LiHe⁴⁺ at a bond length of 8, lowest π state: a short moment bootstrap, with its complete proof

An electron moves around two fixed nuclei on the z axis: A, of charge 3, at z = −4, and B, of charge 2, at z = 4. Its distances are a from A and b from B. E is the lowest level with angular momentum 1 about the z axis. In atomic units, without the constant Coulomb energy between A and B,
  H = −∇²/2 + V, with V = −3/a − 2/b.
A large variational calculation gives a computed E, which guides the searches but is not used in the proofs. The task is to bound E from both sides without a basis set, by a proof that can be checked by hand.

Use the prolate spheroidal coordinates λ = (a + b)/8 and μ = (a − b)/8, and let p = λ² − μ², so that λ ≥ 1, −1 ≤ μ ≤ 1 and V = μ/(4p) − 5λ/(4p). The lowest state is unique and has no nodes beyond those that its symmetry forces, so it is χ times a function of λ and μ, where χ = x + iy. As ∇²χ = 0, ∇²(χf) = χΔf, where Δf = ∇²f + 2∇χ·∇f/χ. Then
  |∇λ|² = (λ² − 1)/(16p), |∇μ|² = (1 − μ²)/(16p), ∇λ·∇μ = 0, Δλ = λ/(4p), Δμ = −μ/(4p).

Let ψ be the lowest state, ⟨X⟩ the mean of X with weight |ψ|², and g = ∇ ln(ψ/χ). For any function f, ⟨f(H − E)⟩ = 0, which after integrating by parts reads
  ⟨f|g|²/2 + f(V − E) − Δf/4⟩ = 0.
For any vector field Y, integrating by parts gives
  ⟨Y·g + div Y/2⟩ = 0,
where div includes the weight |χ|², so that div(h∇v) = ∇h·∇v + hΔv. Here Y and ∇f must stay bounded near the charges, have no jumps, and grow at most like a power, so that no boundary term is left. The bootstrap keeps a few of these identities, forgets that they come from a wave function, and allows any probability distribution of the configuration and of g that satisfies them. The bound is the lowest energy of any allowed distribution. An identity that this distribution already satisfies can't improve it alone. One that it violates may not either, if other distributions tie with it. To prove a bound, add the identities with multipliers, so that f and Y become sums. Completing the square in g gives
  ⟨f(V − E) − Δf/4 + div Y/2 − |Y|²/(2f)⟩ ≤ 0, provided that f ≥ 0.
So if the function in these brackets is nowhere negative with E₀ in place of E, then (E − E₀)⟨f⟩ ≥ 0, and E ≥ E₀. “Proved” means that this was verified rigorously for all configurations by Bernstein subdivision. Proved bounds are rounded outwards, the window comes from the printed bounds, and its percentage is rounded up. Limits are for ε → 0⁺, and a vanishing probability can still add to a mean that is large there. The distributions are rounded, so they meet even the kept identities only to within about 3% of their terms.

Each round scans a list of 18 simple identities for single additions, taking each f with its matching Y. It also looks for groups, by adding all the identities up to some degree and, if they gain, dropping the least useful in turn. It sets aside additions that gain too little, are numerically doubtful, or would bring more than 6 new identities or 9 in all. Of the rest it keeps the one with the largest estimate of ln(old gap/new gap)/(n + 1), even if another has a better bound. Here n is the number of identities added, and the gap is to the computed E. Any other additions shown are picked afterwards, and only if their bounds are worse and don't nearly tie. The tests on the distributions also come afterwards, and play no part in the choice.

Start with (1) and (2):
  (1) f = 1: ⟨|g|²⟩/2 + ⟨μ/p⟩/4 − 5⟨λ/p⟩/4 − E = 0.
  (2) Y = ∇λ: ⟨∇λ·g⟩ + ⟨λ/p⟩/8 = 0.
With f = 1 and Y = 12∇λ, E ≥ −4.5 is proved.
The allowed distribution with the lowest energy is about this one (computed), which no wave function has:
  probability 1 at λ = 1/ε + 1, μ = 0 (far away, in the midplane), with g = −12∇λ
  probability 12ε at λ = 1, μ = ε − 1 (at A), with g = −12∇λ

Round 1. Some of the candidate identities, tested on this distribution with E = −4.5:
  (3) Y = ∇μ: ⟨∇μ·g⟩ − ⟨μ/p⟩/8 = 0.
    Here the left side is 0 + 0.750 ≈ 0.750.
  (4) Y = μ∇μ: ⟨μ∇μ·g⟩ + ⟨1/p⟩/32 − 5⟨μ²/p⟩/32 = 0.
    Here the left side is 0 + 0.188 − 0.938 ≈ −0.750.
  (5) f = λ: ⟨λ|g|²⟩/2 − ⟨λ/p⟩/16 − 5⟨λ²/p⟩/4 + ⟨λμ/p⟩/4 − E⟨λ⟩ = 0.
    Here the left side tends to +∞.
  (6) Y = λ∇λ: ⟨λ∇λ·g⟩ + 5⟨λ²/p⟩/32 − ⟨1/p⟩/32 = 0.
    Here the left side tends to −∞.
Adding identities to those kept so far would give (computed):
  (3): E ≥ −3.12
  (4): E ≥ −1.46
  (5) and (6): E ≥ −4.38
Keep (4). The optimum is near f = 1 and Y = 6.37∇λ − 6.52μ∇μ.
The search goes on, and adds identities in two more rounds. A short proof is then sought for each round in turn, from the last back, and this is the latest round that gives one. The best bound proved along the way, by Bernstein subdivision, is E ≥ −1.3792, with f = 1 − 0.82μ and Y = (6.14 − 5μ)∇λ + (4.53 − 6.181μ − 0.34μ²)∇μ.

For a short proof, settle for E₀ = −1.47. Try larger and larger scales for the multipliers, rounding them to whole numbers one at a time and optimizing the rest again. The shortest proof found has f = 3 and Y = 19∇λ − 20μ∇μ. Then
  Δf = 0
  div Y = −(5 − 19λ − 25μ²)/(4p)
  |Y|² = 361(λ² − 1)/(16p) + 25μ²(1 − μ²)/p
  U = f(V − E₀) − Δf/4 + div Y/2 = 0.005(882p − 25(5 + 11λ − 6μ − 25μ²))/p
No term of f is negative, so it remains to show that 2fU ≥ |Y|². Multiply by D = 400(λ² − μ²), which is positive:
  2DU = −500 − 1100λ + 600μ + 3528λ² − 1028μ²
  D|Y|² = −9025 + 9025λ² + 10000μ² − 10000μ⁴
  N = D(2fU − |Y|²) = 7525 − 3300λ + 1800μ + 1559λ² − 13084μ² + 10000μ⁴
N/(Df²) is lowest near λ = 1.1, μ = −0.84, so try simple squares, including some that are small there, along with factors that can't be negative in any configuration, and choose among them by linear programming:
  N = 178(5 − 7μ²)² + 19(11 − 10λ)²/2 + 30(5 + 6μ)² + 142(2 − 3μ²)² + 605(λ − 1)² + 5/2 + 4λ²
In the final forms, every term is a product of squares and of factors that are nonnegative in the allowed ranges, so N ≥ 0 everywhere, and E ≥ −1.47.

For an upper bound, try ψ = χP exp(−S), with S = αλ and P a polynomial. With the parameters optimized (computed), a constant polynomial gives −0.8862. Add up to three more terms, one at a time, for as long as each closes at least 5% of the gap to the computed E and leaves the working short.
For the first of them, 10 candidates are tried. The best, and a few of those that do clearly worse, would give:
  λμ²: −1.0443
  μ³: −1.1131
  μ²: −1.0444
  λ: −0.8863
Keep μ³.
The other nine are tried for the next term, and are listed in the same way:
  λμ²: −1.2783
  λ²μ²: −1.2670
  μ: −1.1151
  μ⁴: −1.3389
Keep μ⁴.
The other eight are tried for the next term, and are listed in the same way:
  λμ²: −1.3390
  μ²: −1.3390
  μ: −1.3412
  λ: −1.3389
  λ²μ²: −1.3390
Keep μ.

Take S = 6λ and P = 1 − 42μ³ + 48μ⁴ + 2μ. By the variational principle E ≤ ⟨WP² + |∇P|²/2⟩/⟨P²⟩, where ⟨X⟩ is now the mean of X with weight |χ|² exp(−2S). Here
  W = V + ΔS/2 − |∇S|²/2 = (9 − 4λ + 2μ − 9λ²)/(8p)
  P² = 1 + 4μ + 4μ² − 84μ³ − 72μ⁴ + 192μ⁵ + 1764μ⁶ − 4032μ⁷ + 2304μ⁸
  |∇P|²/2 = (1 − 127μ² + 192μ³ + 4095μ⁴ − 12288μ⁵ + 5247μ⁶ + 12096μ⁷ − 9216μ⁸)/(8p)
The volume element times |χ|² is proportional to (1 − μ²)(λ² − 1)(λ² − μ²), with μ from −1 to 1 and λ from 1 to ∞. Every integrand is then a polynomial times exp(−kλ), and the integrals Aₙ of λⁿ exp(−kλ) obey Aₙ = A₀ + nAₙ₋₁/k.
With the exact means, ⟨P²⟩ ≈ 91.5008 and ⟨WP² + |∇P|²/2⟩ ≈ −122.676, which proves E ≤ −1.3407.

Together, −1.47 ≤ E ≤ −1.3407, a window of 0.1293. The continuum for this symmetry starts at 0, so the state is bound, and the window is at most 9.7% of its binding energy.